⁵¹Mn in the f7/2–p3/2 shell model with pairing and quadrupole forces, spin 5/2

⁵¹Mn is modelled as five protons and six neutrons outside an inert ⁴⁰Ca core, in the finite basis of the orbits 0f7/2 and 1p3/2 at ε = 0 and 2.1 MeV. They interact only through isovector pairing of time-reversed states, with G = 0.4 MeV (so that a J = 0 pair in one orbit gains (j + ½)G), and the force −0.12 MeV·(r₁r₂/b²)² P₂(cos θ₁₂) between distinct nucleons, for oscillator orbitals of length b. Bound E, the lowest of the 5,192 levels with spin I = 5/2.

Bounds are rounded outwards (lower ones down, upper ones up). Gaps come from the printed numbers, and each set of other percentages is rounded to sum to 100%, counting any unlisted rest.

Diagonal elements of the interaction V, in MeV:
f7/2–f7/2, J = 0…7: −2.18, −0.47, −0.27, −0.03, 0.19, 0.30, 0.19, −0.27
f7/2–p3/2, J = 2…5: −0.33, 0.05, 0.49, −0.59 (T = 0) and −0.36, 0.18, 0.12, 0.27 (T = 1)
p3/2–p3/2, J = 0…3: −1.29, −0.10, 0.29, −0.10
Between J = 0 pairs in f7/2, p3/2, V ≈ [−2.18, −1.74; −1.74, −1.29].

Average over all determinants of protons (f7/2)⁵, neutrons (f7/2)⁶. Pair counts times means of the unrounded V, isospin 0 then 1, are 16.875·(−0.0643) + 38.125·0.0255 for f7/2–f7/2. With Σε = 0, this centroid, taken without regard to spin, is −0.11.

H is the sum over 55 pairs of V + (ε₁ + ε₂)/10, whose lowest eigenvalues, with their (J, T), are at least −3.385 (0, 1), −0.740 (1, 0), −0.646 (5, 0) and −0.638 (2, 1). So E ≥ 55·(−3.385) ≥ −186.18. By Sasaki's bound one pair state holds at most (11 − 1)/2 = 5 pairs, so filling the multiplets gives E ≥ 15·(−3.385) + 15·(−0.740) + 25·(−0.646) ≥ −78.03.

Minimizing ⟨H⟩ over two-body density matrices that obey necessary conditions gives a lower bound. Coupled to good angular momentum, the matrix has 30 entries, with ⟨I²⟩ = 35/4 (which fixes the spin only on average) and ⟨T²⟩ ≥ 3/4. D, Q and G require ⟨O†O⟩ ≥ 0 for O = aa, a†a† and a†a, and T1 and T2 require ⟨O†O + OO†⟩ ≥ 0 for a†a†a† and a†a†a, in blocks labelled by the rank and isospin of O. Where a row's optimum clearly violates a block not yet imposed, one is named.
conditions | blocks, largest size | E ≥ | gap | violated eigenvalue | time
D | 12, 3 | −109.77 | 1187% | G(1, 0): −5.2 | 10 ms
DQ | 24, 3 | −109.23 | 1181% | G(1, 0): −4.5 | 20 ms
DG | 28, 4 | −20.54 | 140% | T2(5/2, 1/2): −0.31 | 30 ms
DQG | 40, 4 | −20.54 | 140% | T2(5/2, 1/2): −0.31 | 30 ms
+T1 | 58, 12 | −15.65 | 82% | T2(7/2, 1/2): −0.10 | 90 ms
+T2 | 79, 34 | −12.64 | 47% | – | 0.3 s
From above, diagonalization (50,608 states, 8 s) gives −8.63. So −12.64 ≤ E ≤ −8.63 MeV, with the lower bound from the +T2 row, whose own certificate isn't printed. Gaps to that upper bound are shares of 8.52 MeV, the trial state's gain below the centroid.

In the trial state, the DQG certificate's squares make up its gap of 11.91 MeV (G 79%, D 21%). Of its 16 G blocks, these matter most. Listed, from unrounded values, are the lowest eigenvalue at the DQ optimum, the MeV lost if the block is dropped, its squares' value in the trial state, and the main transitions in its leading square.
block | eigenvalue | loss | value | transitions
(3, 0) | −4.50 | 3.4 | 1.56 | 38% f7/2→f7/2, 33% p3/2→f7/2, 16% p3/2→p3/2
(5, 0) | −2.47 | 1.6 | 1.72 | 48% p3/2→f7/2, 31% f7/2→p3/2, 21% f7/2→f7/2
(1, 1) | −1.79 | 0.89 | 0.73 | 82% f7/2→f7/2, 18% p3/2→p3/2
(2, 1) | −0.51 | 0.82 | 1.09 | 43% f7/2→f7/2, 41% p3/2→f7/2, 16% p3/2→p3/2
(4, 0) | −2.47 | 0.58 | 0.55 | 80% p3/2→f7/2, 19% f7/2→f7/2
(3, 1) | −1.17 | 0.55 | 1.20 | 31% p3/2→p3/2, 28% f7/2→f7/2, 28% p3/2→f7/2
(1, 0) | −4.50 | 0.55 | 0.21 | 57% f7/2→f7/2, 43% p3/2→p3/2
(5, 1) | −0.51 | 0.47 | 1.35 | 55% p3/2→f7/2, 24% f7/2→p3/2, 21% f7/2→f7/2

The orbits' occupations (uncertified), and the number of pairs in the fullest J = 0 isotriplet:
optimum | f7/2 | p3/2 | pairs
DQ | 7.00 | 4.00 | 33.79
DQG | 8.22 | 2.78 | 4.13
+T1 | 9.22 | 1.78 | 4.05
+T2 | 9.59 | 1.41 | 3.30
diagonalization | 9.61 | 1.39 | 2.24

With ⟨H⟩ ≤ −8.62 (just above the upper bound) added, the last rung proves that the lowest state has, on average, 7.13 to 10.89 nucleons in f7/2 and 0.11 to 3.87 in p3/2. So f7/2 holds at least 0.11 fewer than the 11 of simple filling.